How many s, p, d, f and g electrons does Fm⁹⁺ have?

The fermium ion Fm⁹⁺ has 91 electrons and a fixed nucleus, with H = Σᵢ(−½∇ᵢ² − 100/rᵢ) + W (continuum, nonrelativistic, atomic units), where W sums 1/rᵢⱼ over 4095 pairs. Let n count the electrons with orbital angular momentum l. Bound ⟨n⟩ in an exact ground state, of energy E.

Bounds are rounded outwards (lower ones down, upper ones up). The gap and percentages come from the printed numbers.

The Hartree–Fock determinant [Xe] 4f¹⁴ 5d¹⁰ 5f¹¹ 6s² ⁴I° gives E ≤ −31261. So for any number t, a lower bound L on H + tn gives, in the ground state, t⟨n⟩ ≥ L − E ≥ L + 31261. Smearing the 91 electrons to Gaussians of width s lowers their repulsion, and their difference from a screening charge (charges q shaped like exp(−r²/a²)) has a positive Coulomb energy. Dropping that square gives Onsager's inequality W ≥ Σᵢu(rᵢ) − D, with u(r) = maxₛ[Σq erf(r/√(a² + s²))/r − 1/(√(2π)s)] and D = ΣΣqq′/√(π(a² + a′²)). That leaves independent electrons, whose lowest levels we add up. At t = 0, (q, a) = (3.4, 0.02), (14.2, 0.072), (35.8, 0.22), (36.8, 0.64) gives D ≤ 11677.57 (the unrounded sum of self-energies near 231, 1117, 2324, 844 and cross terms near 729, 622, 220, 2478, 916, 2197). At a few radii, with one term for each Gaussian and the smeared electron's self-energy last, adding the terms as rounded:

r | best s | u(r) | screened charge 100 − ru
0.01 | 0.011 | 158 + 219 + 183 + 65 − 36 = 589 | 94.1
0.03 | 0.016 | 102 + 206 + 182 + 65 − 25 = 530 | 84.1
0.1 | 0.034 | 34.0 + 131.2 + 170.0 + 64.3 − 11.7 = 387.8 | 61.2
0.3 | 0.081 | 11.3 + 47.3 + 110.9 + 60.0 − 4.9 = 224.6 | 32.6
1 | 0.29 | 3.40 + 14.20 + 35.80 + 35.18 − 1.38 = 87.20 | 12.8
3 | 1.2 | 1.13 + 4.73 + 11.93 + 12.24 − 0.33 = 29.70 | 10.9

Lower bounds on the filled levels of −½∇² − 100/r + u are 1s² −4426.79, 2s² −790.10, 2p⁶ −768.65, 3s² −210.40, 3p⁶ −199.29, 3d¹⁰ −177.95, 4s² −59.71, 4p⁶ −54.33, 4d¹⁰ −44.08, 4f¹⁴ −29.81, 5s² −17.37, 5p⁶ −15.13, 5d¹⁰ −11.08, 6s² −6.54, 5f¹¹ −6.15, so E ≥ −20062.31 − 11677.57 ≥ −31740. That gap, 479 or 1.5% of the upper bound's size, gets divided by t, so t can't be small, while a large t distorts the atom.

The term tn shifts every level of one l by t, so t > 0 bounds the count from below and t < 0 from above. Each time the screening is refitted and the levels are refilled. An l that the determinant leaves empty is only lowered. The table has the best t of a round series, and, if that gives information, a smaller and a larger one.

l | t | L | count
s | 100 | −31006 | ≥ 2.5
s | 200 | −30406 | ≥ 4.2
s | 500 | −29186 | ≥ 4.1
s | −20 | −32127 | ≤ 43.3
s | −50 | −33163 | ≤ 38.1
s | −100 | −35413 | ≤ 41.6
p | 100 | −30152 | ≥ 11.0
p | 200 | −28952 | ≥ 11.5
p | 500 | −27071 | ≥ 8.3
p | −20 | −32475 | ≤ 60.7
p | −50 | −33930 | ≤ 53.4
p | −100 | −36933 | ≤ 56.8
d | 20 | −31280 | ≥ −1.0 (no information)
d | 50 | −30700 | ≥ 11.2
d | 100 | −30198 | ≥ 10.6
d | −20 | −32574 | ≤ 65.7
d | −50 | −34133 | ≤ 57.5
d | −100 | −37350 | ≤ 60.9
f | 20 | −31442 | ≥ −9.1 (no information)
f | 50 | −31208 | ≥ 1.0
f | 100 | −31208 | ≥ 0.5
f | −20 | −32415 | ≤ 57.7
f | −50 | −33762 | ≤ 50.1
f | −100 | −36575 | ≤ 53.2
g | −20 | −32045 | ≤ 39.2
g | −50 | −33032 | ≤ 35.5
g | −100 | −35527 | ≤ 42.7

With the p levels raised by 200, (q, a) = (3.3, 0.02), (13.8, 0.072), (33.6, 0.21), (38.6, 0.7) gives D ≤ 10965.75 and, per electron, the lower bounds 1s² −4442.85, 2s² −802.91, 2p⁶ −581.97, 3s² −221.12, 3d¹⁰ −189.02, 4s² −68.29, 4d¹⁰ −52.81, 4f¹⁴ −38.77, 5s² −22.04, 5d¹⁰ −15.32, 3p⁶ −10.15, 5f¹⁴ −9.76, 6s² −8.17, 6d⁹ −5.76, so H + tn ≥ −17986.24 − 10965.75 ≥ −28952. Compared with t = 0, the filling has 3 more in 5f and 9 more in 6d, with 6 fewer in 4p and 6 fewer in 5p. Hence the p count is ≥ (−28952 + 31261)/200 ≥ 11.5.

With the d levels lowered by 50, (q, a) = (4.6, 0.024), (18.7, 0.089), (36.9, 0.28), (28.6, 1.3) gives D ≤ 9967.68 and, per electron, the lower bounds 1s² −4454.95, 2s² −816.51, 2p⁶ −794.85, 3d¹⁰ −253.85, 3s² −236.15, 3p⁶ −225.04, 4d¹⁰ −116.17, 4s² −81.42, 4p⁶ −76.11, 5d¹⁰ −75.64, 6d¹⁰ −60.86, 7d¹⁰ −55.13, 8d¹⁰ −53.03, 4f⁵ −52.75, so H + tn ≥ −24164.61 − 9967.68 ≥ −34133. Compared with t = 0, the filling has 10 more in 6d, 10 more in 7d and 10 more in 8d, with 9 fewer in 4f, 2 fewer in 5s, 6 fewer in 5p, 11 fewer in 5f and 2 fewer in 6s. Hence the d count is ≤ (−34133 + 31261)/(−50) ≤ 57.5.

With the g levels lowered by 50, (q, a) = (4.3, 0.023), (17.6, 0.085), (38.9, 0.29), (29.1, 1.2) gives D ≤ 9945.37 and, per electron, the lower bounds 1s² −4460.34, 2s² −821.62, 2p⁶ −800.25, 3s² −238.50, 3p⁶ −227.67, 3d¹⁰ −207.17, 4s² −80.20, 4p⁶ −74.97, 4d¹⁰ −65.23, 5g¹⁸ −61.12, 6g¹⁸ −54.07, 7g⁹ −52.28, so H + tn ≥ −23086.60 − 9945.37 ≥ −33032. Compared with t = 0, the filling has 18 more in 5g, 18 more in 6g and 9 more in 7g, with 14 fewer in 4f, 2 fewer in 5s, 6 fewer in 5p, 10 fewer in 5d, 11 fewer in 5f and 2 fewer in 6s. Hence the g count is ≤ (−33032 + 31261)/(−50) ≤ 35.5.

Taking the best rows, and that each count lies between 0 and 91:

l | determinant | certified
s | 2 + 2 + 2 + 2 + 2 + 2 | 4.2 to 38.1
p | 6 + 6 + 6 + 6 | 11.5 to 53.4
d | 10 + 10 + 10 | 11.2 to 57.5
f | 14 + 11 | 1.0 to 50.1
g | 0 | 0.0 to 35.5

The lower bounds account for 27.9 of the 91 electrons, or 31%. The table shows a positive mean count for s, p, d and f, and leaves that open for g.